Three qubits, and one mode with transverse coupling

With Pauli matrices X, Y, Z and an untruncated oscillator a, in units of a's quantum,
H = 1.5(Z₁ + Z₂) + 3Z₃ + a†a + 0.5(X₁ + X₂ + X₃)(a + a†).
Bound the ground energy E from below, by sums of squares and by constraints on the ground state's moments.

Bounds are rounded outwards (lower ones down, upper ones up). Gaps and percentages come from the printed numbers.

H is real and commutes with Z₁Z₂Z₃(−1)^(a†a) and the relabelling (2 → 1, 1 → 2). A Ritz state with up to 10 quanta gives E ≤ −6.20983830, which is S ≈ 0.210 below the uncoupled level at −6.000. Dropping the square A†A with A = 0.5(X₁ + X₂ + X₃) + a leaves −0.75 + 1.5(Z₁ + Z₂) + 3Z₃ − 0.5(X₁X₂ + X₁X₃ + X₂X₃), so E ≥ −6.8596, a gap of 3.1 S.

Any other squares A†A may be dropped too, if what remains acts on the qubits alone. Letting A combine a, a† and qubit operators of the same symmetry gives −6.2177, closing 99% of that gap. Further terms in A, the best pair first, with the runners-up in brackets:
X₁X₂a and X₁X₂a†: −6.21022, 99.9% closed (in their place, the pair with X₁X₂Z₃a would reach about −6.21073 and that with Z₁Z₂a −6.21120).

Pruned and rounded, such a certificate is H = R + Σ Qᵢⱼvᵢ†vⱼ, with Q positive semidefinite and given by its lower triangle:
v = (X₁ + X₂, i(Y₁ + Y₂), X₃, iY₃, a, a†),
Q = [0.333; −0.294, 0.28; 0.279, −0.256, 0.579; −0.265, 0.252, −0.561, 0.552; 0.323, −0.19, 0.289, −0.221, 0.835; 0.177, −0.19, 0.211, −0.221, 0, 0.165].
Expanding reproduces H's terms with oscillators, here up to adjoints and relabelling:
X₁a: 0.323 + 0.177 = 0.5
X₃a: 0.289 + 0.211 = 0.5
a†a: 0.835 + 0.165 = 1
iY₁a: 0.19 − 0.19 = 0
iY₃a: 0.221 − 0.221 = 0
What remains is R = −2.522 + 0.912(Z₁ + Z₂) + 1.878Z₃ − 0.666X₁X₂ − 0.56Y₁Y₂ − 0.558(X₁X₃ + X₂X₃) − 0.504(Y₁Y₃ + Y₂Y₃), whose lowest eigenvalue gives E ≥ −6.231. This short version closes 97% of the first gap.

Allowing every A that is linear in the oscillator is the same as minimizing ⟨H⟩ over moments of degree 2 with all ⟨A†A⟩ ≥ 0, and gives −6.20983835. An eigenstate also has ⟨[H, O]⟩ = 0.
A ground state has ⟨O†[H, O]⟩ ≥ 0 as well, since O cannot lower its energy. One case limits the fourth moment:
O = a²: ⟨X₁a†²a + X₂a†²a + X₃a†²a + 2a†²a²⟩ ≤ 0.

In the table O runs over the products whose commutator fits the degree, and ⟨Oᵢ†[H, Oⱼ]⟩ is a positive matrix. A row keeps the bound from a subset of its constraints if that came out higher.
constraints | moments | lower bound | gap/S | time
degree 2: squares | 67 | −6.20983835 | 2.4e-7 | 20 ms
and [H, O] | 67 | −6.20983833 | 1.4e-7 | 30 ms
and O†[H, O] | 67 | −6.20983833* | 1.4e-7 | 0.1 s
degree 4: squares alone | 161 | −6.20983835 | 2.4e-7 | 90 ms
and O†[H, O] for O = a² | 161 | −6.20983835 | 2.4e-7 | 0.1 s
and [H, O] | 161 | −6.20983833 | 1.4e-7 | 0.1 s
and O†[H, O] | 161 | −6.20983833* | 1.4e-7 | 1 s
*Proved, but the solver was too inaccurate to tell whether these constraints give more.
Squares of degree 4 alone gain nothing, as their quartic terms cannot cancel. The solver's residuals are bounded with the ground state's ‖aᵏψ‖ ≤ 1.5ᵏ, which follows from taking those powers for O. Maximizing ⟨H⟩ under the last row's constraints gives E ≤ −6.2098357 with no trial state.

With ⟨H⟩ held below the Ritz bound, the sixth row encloses these moments of the equal mixture of ground states:
moment | first row's optimum (uncertified) | proved
⟨Z₁⟩ | −0.943 | [−0.9429, −0.9428]
⟨Z₃⟩ | −0.980 | [−0.9803, −0.9802]
⟨X₁a⟩ | −0.220 | [−0.2205, −0.2204]
⟨X₃a⟩ | −0.133 | [−0.1330, −0.1329]
⟨a²⟩ | 0.287 | [0.2869, 0.2870]
⟨a†a⟩ | 0.133 | [0.1331, 0.1332]